Rydberg blockade on an 18-site patch of the maple-leaf lattice, at detuning Δ = 1.5

18 atoms sit on a triangular grid of spacing 1 (dots are empty):
 .   .   1   2   .
   3   4   5   6   .
 7   8   .   9  10
  11  12  13  14  15
 .  16  17  18   .
A radius of 1.3 blockades 35 pairs. No such pair may be doubly excited. In units of half the Rabi frequency, H = −Σ σˣᵢ − Δk on the allowed configurations, where k counts excited atoms and Δ = 1.5. Bound the lowest energy E₀.

Bounds, including those on Hψ/ψ, ⟨k⟩ and the cliques' levels, are rounded outwards (lower ones down, upper ones up). Widths come from the printed bounds.

Keeping the blockade only inside the cliques {1,2,5}, {3,4}, {6,9,10}, {7,8,11}, {12,16,17}, {13,14,18}, {15} enlarges the space, which can only lower the energy. Each clique is then a superatom whose drive grows as √size, with lowest level −(1.5 + √(2.25 + 4×3))/2 > −2.638, −(1.5 + √(2.25 + 4×2))/2 > −2.351 and −(1.5 + √(2.25 + 4×1))/2 = −2, so E₀ ≥ −5×2.638 − 2.351 − 2 = −17.541.

Off-diagonal elements are ≤ 0, so E₀ ≥ min Hψ/ψ for any ψ > 0 (Barta). The N(k) configurations with k excitations leave at most F(k) atoms free to be excited. Take ψ = 0.98ᵏ. Then Hψ/ψ (last column) is lowest for an excited set that leaves the most free:
k | N | such a set | its free atoms | F | −k/0.98 − 1.5k − 0.98F ≥
0 | 1 | {} | {1…18} | 18 | −17.64
1 | 18 | {15} | {1…9,11,12,13,16,17,18} | 15 | −17.23
2 | 118 | {15,18} | {1…9,11,12,16} | 12 | −16.81
3 | 348 | {1,6,15} | {3,7,8,11,12,13,16,17,18} | 9 | −16.39
4 | 465 | {2,9,15,18} | {3,4,7,8,11,12,16} | 7 | −16.95
5 | 253 | {2,4,7,9,15} | {12,16,17,18} | 4 | −16.53
6 | 47 | {2,4,7,9,15,18} | {12,16} | 2 | −17.09
7 | 2 | {2,4,7,9,12,15,18} | {} | 0 | −17.65
So this ψ gives E₀ ≥ −17.65. From above, ψ = 1.1ᵏ weights the rows by N×1.21ᵏ ≈ 1, 21.8, 173, 617, 997, 656, 148, 7.59. The unrounded weights give ⟨k⟩ ≥ 3.9781, so E₀ ≤ −(1.5 + 2/1.1)⟨k⟩ ≤ −13.20.

Now let ψ be any function of k. Barta gives E₀ ≥ −16.83 if every ratio r(k) = ψ(k+1)/ψ(k) has F(k)r(k) ≤ 16.83 − 1.5k − k/r(k−1). Rounding each down:
  r(0) = 16.83/18 → 0.935
  r(1) = (16.83 − 1.5 − 1/0.935)/15 → 0.95
  r(2) = (16.83 − 3 − 2/0.95)/12 → 0.977
  r(3) = (16.83 − 4.5 − 3/0.977)/9 → 1.028
  r(4) = (16.83 − 6 − 4/1.028)/7 → 0.991
  r(5) = (16.83 − 7.5 − 5/0.991)/4 → 1.071
  r(6) = (16.83 − 9 − 6/1.071)/2 → 1.113
and finally 16.83 − 10.5 − 7/1.113 ≈ 0.041 ≥ 0. This is a tridiagonal eigenproblem with squared off-diagonals (k+1)F(k) = 18, 30, 36, 36, 35, 24, 14. Rayleigh's upper bound replaces F(k) by its mean (k+1)N(k+1)/N(k), giving 18, 2²×118/18 ≈ 26.2, 3²×348/118 ≈ 26.5, 4²×465/348 ≈ 21.4, 5²×253/465 ≈ 13.6, 6²×47/253 ≈ 6.69, 7²×2/47 ≈ 2.09.

Barta's and Rayleigh's bounds, each optimized separately, with parameters counted after symmetry and widths relative to the 4.0217 that driving provably gains below −10.5:
  ψ(k), from the two tridiagonal eigenvalues (7 parameters): [−16.8248, −13.3378], 87%
  a factor per excited atom (18 parameters, 0.1 s): [−16.3716, −14.5005], 47%
  × a function of k (24 parameters, 0.1 s): [−15.5840, −14.5047], 27%
  × a factor per free atom (41 parameters, 0.8 s): [−14.7132, −14.5188], 4.8%
  × pair factors at distance 2 in the blockade graph (72 parameters, 3 s): [−14.6177, −14.5200], 2.4%
  eigenvector (all 1252 configurations): [−14.5218, −14.5217]

Eigenvectors also give E₀ ≥ −13.2703 at Δ = 1.25 and −15.8704 at 1.75. By concavity in Δ, the ground state's ⟨k⟩ lies between 4(14.5217 − 13.2703) = 5.0056 and 4(15.8704 − 14.5217) = 5.3948.